At which order in the interaction does each density-matrix bound fail? HBeSeH, (8e, 8o)

The model geometry is planar Cs, with these bond lengths in Å: Be–Se 2.04; Be–H1 1.33; Se–H2 1.47. Angles: Se–Be–H1 180°, H2–Se–Be 90°. H is the Coulomb Hamiltonian of 8 electrons in the 8 active orbitals of a ¹A′ CASSCF/cc-pVDZ solution, with 16 inner orbitals (12 a′, 4 a″) kept full. The orbitals listed are the canonical Hartree–Fock orbitals of this H. This finite model is defined by its integrals in double precision, and its lower bounds say nothing about the continuum.

Orbitals (Cs labels; main atomic weights; outer means beyond the valence shells):
1 (a′): on Se; Se 4s 72%, Se 4p 17%
2 (a′): σ(Be–H1); H1 1s 56%, Be 2s 29%
3 (a′): σ(Be–Se); Se 4p 74%, H1 1s 14%
4 (a″): Se 4pπ
5 (a′): σ*(Be–Se, Be–H1); Be 2s 31%, Se 4p 16%, non-valence 33%
6 (a″), 7 (a′): partly outer
8 (a′): σ*(Be–H1); Be 2p 49%, H1 1s 21%, non-valence 11%

The determinant Φ with occupations |22220000⟩ lies at −2415.6432 hartree. E is H's lowest singlet eigenvalue, in millihartree (mEh) from there, and −E will be called the correlation energy. Now let F be Φ's Fock operator and H(λ) = F + λ(H − F), with integrals again in double precision. E(λ) is its lowest singlet eigenvalue minus ⟨Φ|H(λ)|Φ⟩. How do the lower bounds on E(λ)/λ² depend on λ?

Energy bounds are rounded outwards (lower ones down, upper ones up). The gaps and percentages that follow come from the printed numbers.

⟨H⟩ is linear in the one- and two-electron density matrices (the moments), so its minimum under conditions that every state obeys is a lower bound, here certified in interval arithmetic. The minimizing moments are called the optimum. With annihilators a, occupations n = a†a and their total N, ⟨B†B⟩ ≥ 0 for any linear combination B of monomials aa (D), a†a† (Q) or a†a (G). For aaa (T1) or a†aa (T2), the three-electron terms cancel in ⟨B†B + BB†⟩ ≥ 0. The moments are spin-invariant, and obey the sum rules ⟨X(N − 8)⟩ = ⟨XS_z⟩ = 0 for X = 1 or a†a.

The orbital energies are −754, −481, −423, −357, 390, 417, 598, 650 mEh. As λ → 0, E/λ² tends to the MP2 energy. In it, moving electrons i,j → a,b gives −c(x² + y² − xy)/Δ, with the repulsion integrals x = (i,a|j,b) and y = (i,b|j,a), the rise Δ in orbital energies, and c = 1, 2 or 4 orderings of the indices. The largest terms are:
3,4 → 5,6: (3,5|4,6) = −48 and (3,6|4,5) = 8, so −4×(48² + 8² + 48×8)/1587 = −6.9
2,2 → 8,8: (2,8|2,8) = 91, so −91²/2262 = −3.7
3,3 → 5,5: (3,5|3,5) = 74, so −74²/1626 = −3.4
2,2 → 7,7: (2,7|2,7) = 85, so −85²/2158 = −3.3
4,4 → 6,6: (4,6|4,6) = 68, so −68²/1548 = −3.0
2,3 → 5,8: (2,5|3,8) = −31 and (2,8|3,5) = −21, so −4×(31² + 21² − 31×21)/1944 = −1.5
2,2 → 5,8: (2,5|2,8) = 39, so −2×39²/2002 = −1.5
From unrounded integrals, all terms add up to −35.61 (uncertified).

Bounds on E/λ², from above by the numerically exact full-CI state Ψ, with each gap as a share of that correlation energy. Pauli caps each spin orbital at one electron, and – was not solved.
λ | weight of Φ | upper | D+Pauli | DQ | DG | DQG | DQG+T1 | DQG+T1+T2
1/32 | 0.99998 | −35.883 | −45839 (127646%) | −128.0 (257%) | −39.91 (11%) | −37.552 (4.7%) | −36.412 (1.5%) | –
1/16 | 0.99992 | −36.166 | −23150 (63910%) | −127.0 (251%) | −40.24 (11%) | −37.840 (4.6%) | −36.694 (1.5%) | –
1/8 | 0.9997 | −36.7461 | −11807 (32031%) | −125.3 (241%) | −40.91 (11%) | −38.435 (4.6%) | −37.274 (1.4%) | −36.7464 (0.00082%)
1/4 | 0.9986 | −37.9685 | −6141 (16074%) | −123.0 (224%) | −42.36 (12%) | −39.704 (4.6%) | −38.511 (1.4%) | −37.9694 (0.0024%)
1/2 | 0.9937 | −40.6980 | −3331 (8085%) | −122.4 (201%) | −45.70 (12%) | −42.611 (4.7%) | −41.329 (1.6%) | −40.7033 (0.013%)
1 | 0.966 | −47.6754 | −1989 (4072%) | −144.5 (203%) | −54.74 (15%) | −50.35 (5.6%) | −48.757 (2.3%) | −47.7089 (0.070%)
2 | 0.687 | −74.105 | −1391 (1777%) | −754 (917%) | −97.6 (32%) | −83.36 (12%) | −78.68 (6.2%) | −75.023 (1.2%)
−1/2 | 0.9961 | −31.7113 | −5431 (17026%) | −163.2 (415%) | −35.32 (11%) | −33.476 (5.6%) | −32.394 (2.2%) | −31.7143 (0.0095%)
−1 | 0.987 | −28.6272 | −3707 (12849%) | −676 (2261%) | −32.52 (14%) | −31.29 (9.3%) | −29.885 (4.4%) | −28.6408 (0.048%)
seconds at λ = 1 | – | – | 0.2 | 0.3 | 0.4 | 0.4 | 0.7 | 8.3

If a gap in E goes as λᵖ, then doubling λ multiplies the gap in E/λ² by 2ᵖ⁻².
conditions | λ | p
D+Pauli | 1/32 to 1/16 | 2 + log₂(23113.834/45803.117) = 1.0
DQ | 1/32 to 1/16 | 2 + log₂(90.834/92.117) = 2.0
DG | 1/32 to 1/16 | 2 + log₂(4.074/4.027) = 2.0
DQG | 1/32 to 1/16 | 2 + log₂(1.674/1.669) = 2.0
DQG+T1 | 1/32 to 1/16 | 2 + log₂(0.528/0.529) = 2.0
DQG+T1+T2 | 1/2 to 1 | 2 + log₂(0.0335/0.0053) = 4.7
To judge by these couplings: D+Pauli fails already at first order; DQ, DG, DQG and DQG+T1 get the second-order (MP2) term wrong; DQG+T1+T2 has an error that falls much faster than λ².

An eigenvalue is the least value of a condition's mean square over B with coefficients of norm 1. These are uncertified, like the moments below (– if above −10⁻⁵).
λ | 1/8 | 1/4 | 1/2 | 1 | 2 | −1/2 | −1
G at the DQ optimum | −0.0050 | −0.021 | −0.091 | −0.54 | −2.8 | −0.10 | −2.9
T1 at the DQG optimum | −0.00004 | −0.00015 | −0.00067 | −0.0036 | −0.052 | −0.00049 | −0.0019
T2 at the DQG optimum | −0.00006 | −0.00024 | −0.0011 | −0.0057 | −0.074 | −0.00072 | −0.0033

At λ = 1/4, the DQ optimum violates G, for example on orbitals 5 [σ*(Be–Se, Be–H1)] and 6 [partly outer]. Take B₁ = a†₅↑a₆↑ and B₂ = a†₆↓a₅↓.
rounded mean of | Ψ | DQ
B₁†B₁ = (1−n₅↑)n₆↑ = n₆↑ − n₅↑n₆↑ | 0.0003 | −0.0006
B₂†B₂ = n₅↓(1−n₆↓) = n₅↓ − n₅↓n₆↓ | 0.0004 | −0.0007
B₁†B₂ = a†₆↑a₅↑a†₆↓a₅↓ = a†₆↑a†₆↓a₅↓a₅↑ | 0.0002 | 0.0016
The last column's −0.0007 for B₂ is already impossible, and the cross term makes it worse. For B = B₁ − B₂, ⟨B†B⟩ = −0.0006 − 0.0007 − 2×0.0016 = −0.0045, against 0.0003 in Ψ.

At λ = 1/4, the DQG optimum violates T1, for example on orbitals 3 [σ(Be–Se)], 4 [Se 4pπ], 5 [σ*(Be–Se, Be–H1)] and 6 [partly outer]. Take B₁ = a₅↑a₄↑a₃↓ and B₂ = a₆↑a₄↓a₄↑ (braces are anticommutators).
rounded mean of | Ψ | DQG
{B₁†, B₁} = n₃↓n₄↑n₅↑ + (1−n₃↓)(1−n₄↑)(1−n₅↑) = 1 − n₃↓ − n₄↑ − n₅↑ + n₃↓n₄↑ + n₃↓n₅↑ + n₄↑n₅↑ | 0.00025 | 0.00020
{B₂†, B₂} = n₄↑n₄↓n₆↑ + (1−n₄↑)(1−n₄↓)(1−n₆↑) | 0.00013 | 0.00003
{B₁†, B₂} = −[n₄↑ + (1−n₄↑)]a†₃↓a†₅↑a₆↑a₄↓ = −a†₃↓a†₅↑a₆↑a₄↓ | −0.00011 | −0.00016
In the last column the cross term's size exceeds the Cauchy–Schwarz limit √(0.00020×0.00003) = 0.00008. For B = B₁ + B₂, ⟨B†B + BB†⟩ = 0.00020 + 0.00003 − 2×0.00016 = −0.00009, against 0.00016 in Ψ.

At λ = 1/4, the DQG optimum violates T2, for example on orbitals 3 [σ(Be–Se)], 4 [Se 4pπ], 5 [σ*(Be–Se, Be–H1)] and 6 [partly outer]. Take B₁ = a†₆↓a₆↑a₃↑ and B₂ = a†₅↓a₆↑a₄↑.
rounded mean of | Ψ | DQG
{B₁†, B₁} = n₃↑n₆↑(1−n₆↓) + (1−n₃↑)(1−n₆↑)n₆↓ = n₆↓ + n₃↑n₆↑ − n₃↑n₆↓ − n₆↑n₆↓ | 0.00017 | 0.00012
{B₂†, B₂} = n₄↑(1−n₅↓)n₆↑ + (1−n₄↑)n₅↓(1−n₆↑) | 0.00013 | 0.00002
{B₁†, B₂} = −[n₆↑ + (1−n₆↑)]a†₃↑a†₅↓a₆↓a₄↑ = −a†₃↑a†₅↓a₆↓a₄↑ | −0.00011 | −0.00016
In the last column the cross term's size exceeds the Cauchy–Schwarz limit √(0.00012×0.00002) = 0.00005. For B = B₁ + B₂, ⟨B†B + BB†⟩ = 0.00012 + 0.00002 − 2×0.00016 = −0.00018, against 0.00008 in Ψ.

At λ = 2, the DQ optimum violates G, for example on orbital 3 [σ(Be–Se)]. For B = a†₃↑a₃↓, B†B = (1−n₃↑)n₃↓ = n₃↓ − n₃↑n₃↓ has the mean 0.046 in Ψ, but −0.455 in that optimum.

At λ = −1, the DG optimum violates Q, for example on orbitals 1 [on Se], 3 [σ(Be–Se)], 5 [σ*(Be–Se, Be–H1)] and 6 [partly outer]. Take B₁ = a†₆↑a†₆↓, B₂ = a†₅↑a†₅↓, B₃ = a†₃↑a†₃↓ and B₄ = a†₁↑a†₁↓.
rounded mean of | Ψ | DG
B₁†B₁ = (1−n₆↑)(1−n₆↓) = 1 − n₆↑ − n₆↓ + n₆↑n₆↓ | 0.9934 | 0.9935
B₂†B₂ = (1−n₅↑)(1−n₅↓) = 1 − n₅↑ − n₅↓ + n₅↑n₅↓ | 0.9928 | 0.9931
B₃†B₃ = (1−n₃↑)(1−n₃↓) = 1 − n₃↑ − n₃↓ + n₃↑n₃↓ | 0.0024 | 0.0028
B₄†B₄ = (1−n₁↑)(1−n₁↓) = 1 − n₁↑ − n₁↓ + n₁↑n₁↓ | 0.0005 | 0.0016
B₁†B₂ = a₆↓a₆↑a†₅↑a†₅↓ = a†₅↑a†₅↓a₆↓a₆↑ | 0.0018 | 0.0031
B₁†B₃ = a₆↓a₆↑a†₃↑a†₃↓ = a†₃↑a†₃↓a₆↓a₆↑ | 0.0236 | 0.0273
B₁†B₄ = a₆↓a₆↑a†₁↑a†₁↓ = a†₁↑a†₁↓a₆↓a₆↑ | 0.0129 | 0.0256
B₂†B₃ = a₅↓a₅↑a†₃↑a†₃↓ = a†₃↑a†₃↓a₅↓a₅↑ | 0.0364 | 0.0402
B₂†B₄ = a₅↓a₅↑a†₁↑a†₁↓ = a†₁↑a†₁↓a₅↓a₅↑ | 0.0153 | 0.0292
B₃†B₄ = a₃↓a₃↑a†₁↑a†₁↓ = a†₁↑a†₁↓a₃↓a₃↑ | 0.0010 | 0.0006
For B = B₁ + B₂ − 12B₃ − 14B₄, the last column gives ⟨B†B⟩ = 0.9935 + 0.9931 + 144×0.0028 + 196×0.0016 + 2×0.0031 − 24×0.0273 − 28×0.0256 − 24×0.0402 − 28×0.0292 + 336×0.0006 = −0.2432, against 0.5398 in Ψ.

The DQ gap is 14 times the DG gap with repulsion (λ = 1), and 166 times it with attraction (λ = −1).